Ground-state bootstrap of two planar rotors with gear-like coupling

The angles φⱼ have period 2π, and nⱼ = −i ∂/∂φⱼ has no cut-off. H = n₁² + n₂² + V, with
  V = −cos 2φ₁ − 3 cos(φ₁ + φ₂) − cos 2φ₂.
Bound the ground energy E₀ on both sides.

Bounds are rounded outwards (lower ones down, upper ones up). Gaps and growth factors come from the printed numbers.

The ground state is invariant under (φ₁, φ₂) → (−φ₁, −φ₂), (φ₁, φ₂) → (φ₁ + π, φ₂ + π) and (φ₁, φ₂) → (φ₂, φ₁). For an angle θ, write i[H, θ] = 2κm with [θ, m] = i, and V′ = i[m, V]. The stationarity of m sin tθ is the recursion 2κt⟨m cos tθ m⟩ = ⟨V′ sin tθ⟩ − ½κt³⟨cos tθ⟩. For instance, at t = 1:
  θ = 2φ₁: κ = 4, m = 0.5n₁, V′ = sin 2φ₁ + 1.5 sin(φ₁ + φ₂)
    ⟨m cos θ m⟩ = (2 − 8⟨cos 2φ₁⟩ + 3⟨cos(φ₁ − φ₂)⟩ − 2⟨cos 4φ₁⟩ − 3⟨cos(3φ₁ + φ₂)⟩)/32
  θ = φ₁ + φ₂: κ = 2, m = 0.5n₁ + 0.5n₂, V′ = sin 2φ₁ + 3 sin(φ₁ + φ₂) + sin 2φ₂
    ⟨m cos θ m⟩ = 0.375 − 0.25⟨cos(φ₁ + φ₂)⟩ + 0.25⟨cos(φ₁ − φ₂)⟩ − 0.125⟨cos(3φ₁ + φ₂)⟩ − 0.375⟨cos(2φ₁ + 2φ₂)⟩ − 0.125⟨cos(φ₁ + 3φ₂)⟩

For a real periodic F, H is the local energy ε = (H exp F)/exp F plus a positive form in the operators ∂ⱼ − ∂ⱼF. Take
  F = 0.2 cos 2φ₁ + 0.5 cos(φ₁ + φ₂) + 0.2 cos 2φ₂
  ∂₁F = −0.4 sin 2φ₁ − 0.5 sin(φ₁ + φ₂)
  ∂₂F = −0.5 sin(φ₁ + φ₂) − 0.4 sin 2φ₂
  ε = −0.41 − 0.2 cos 2φ₁ − 2 cos(φ₁ + φ₂) − 0.4 cos(φ₁ − φ₂) − 0.2 cos 2φ₂ + 0.08 cos 4φ₁ + 0.2 cos(3φ₁ + φ₂) + 0.25 cos(2φ₁ + 2φ₂) + 0.2 cos(φ₁ + 3φ₂) + 0.08 cos 4φ₂
A sum of squares proves ε ≥ −2.51, so E₀ ≥ −2.51. With more harmonics,
  F = 0.09 cos 2φ₁ + 1.04 cos(φ₁ + φ₂) + 0.34 cos(φ₁ − φ₂) + 0.09 cos 2φ₂ − 0.05 cos(2φ₁ + 2φ₂)
  ε = −1.2396 − 0.622 cos 2φ₁ − 0.8344 cos(φ₁ + φ₂) + 0.3056 cos(φ₁ − φ₂) − 0.622 cos 2φ₂ + 0.0162 cos 4φ₁ + 0.1872 cos(3φ₁ + φ₂) + 0.0612 cos(3φ₁ − φ₂) + 0.6816 cos(2φ₁ + 2φ₂) + 0.1156 cos(2φ₁ − 2φ₂) + 0.1872 cos(φ₁ + 3φ₂) + 0.0612 cos(φ₁ − 3φ₂) + 0.0162 cos 4φ₂ − 0.018 cos(4φ₁ + 2φ₂) − 0.208 cos(3φ₁ + 3φ₂) − 0.018 cos(2φ₁ + 4φ₂) + 0.01 cos(4φ₁ + 4φ₂)
Now ε ≥ −2.14, so E₀ ≥ −2.14.

At level L, an operator O combines products of up to L of V's exponentials, and of up to L − 1 with one nⱼ. Every state has ⟨O†O⟩ ≥ 0, and the ground state is stationary and has ⟨O†[H, O]⟩ ≥ 0 too. The least and greatest ⟨H⟩ that they allow bound E₀, by exactly checked semidefinite duals. The gap is from the lower bound to the best trial energy, relative to the energy gained from V, −E₀ ≈ 1.87.

L | operators | lower, from ⟨O†O⟩ alone | lower | upper | gap | seconds
1 | 9 | −2.23 | −2.17 | none | 0.16 | 0.1
2 | 35 | −1.904 | −1.8788 | −0.34 | 0.0023 | 0.3
3 | 85 | −1.8771 | −1.8744557 | −1.64 | 9.6×10⁻⁷ | 2

Trial states give E₀ ≤ −1.69 (a product state) and E₀ ≤ −1.8744539 (all |nⱼ| ≤ 15). The bootstrap's upper bound can't pass about −1.817, the ground energy with n shifted by (0, 0.5), whose commutators are the same. With constraints left out at level 2:

restriction | lower | distance from the best trial energy grows by
no exponential multiplies an nⱼ | −1.931 | ×13
only multiples of one term's angle | −1.900 | ×5.9
no product of two exponentials | −1.926 | ×12
no new operator uses 2φ₁ or 2φ₂ | −2.02 | ×33
no new operator uses φ₁ + φ₂ | −1.920 | ×10

The constraints bound other means too. The last two columns are uncertified.

mean of | certified at level 2, with ⟨H⟩ ≤ the trial energy | an optimum of ⟨O†O⟩ ≥ 0 at level 1 | product state
cos(φ₁ + φ₂) | [0.732, 0.751] | 0.76 | 0.70
cos 2φ₁ | [0.392, 0.434] | 0.46 | 0.50
n₁² | [0.559, 0.620] | 0.48 | 0.70
n₁n₂ | [0.231, 0.270] | 0.19 | 0 within 10⁻⁴

Second-order perturbation theory gives −2.500, which is provably too low. The harmonic approximation min V + ½Σω, with min V ≈ −5 and ω ≈ 2.83, 4.47, gives −1.35, which is provably too high.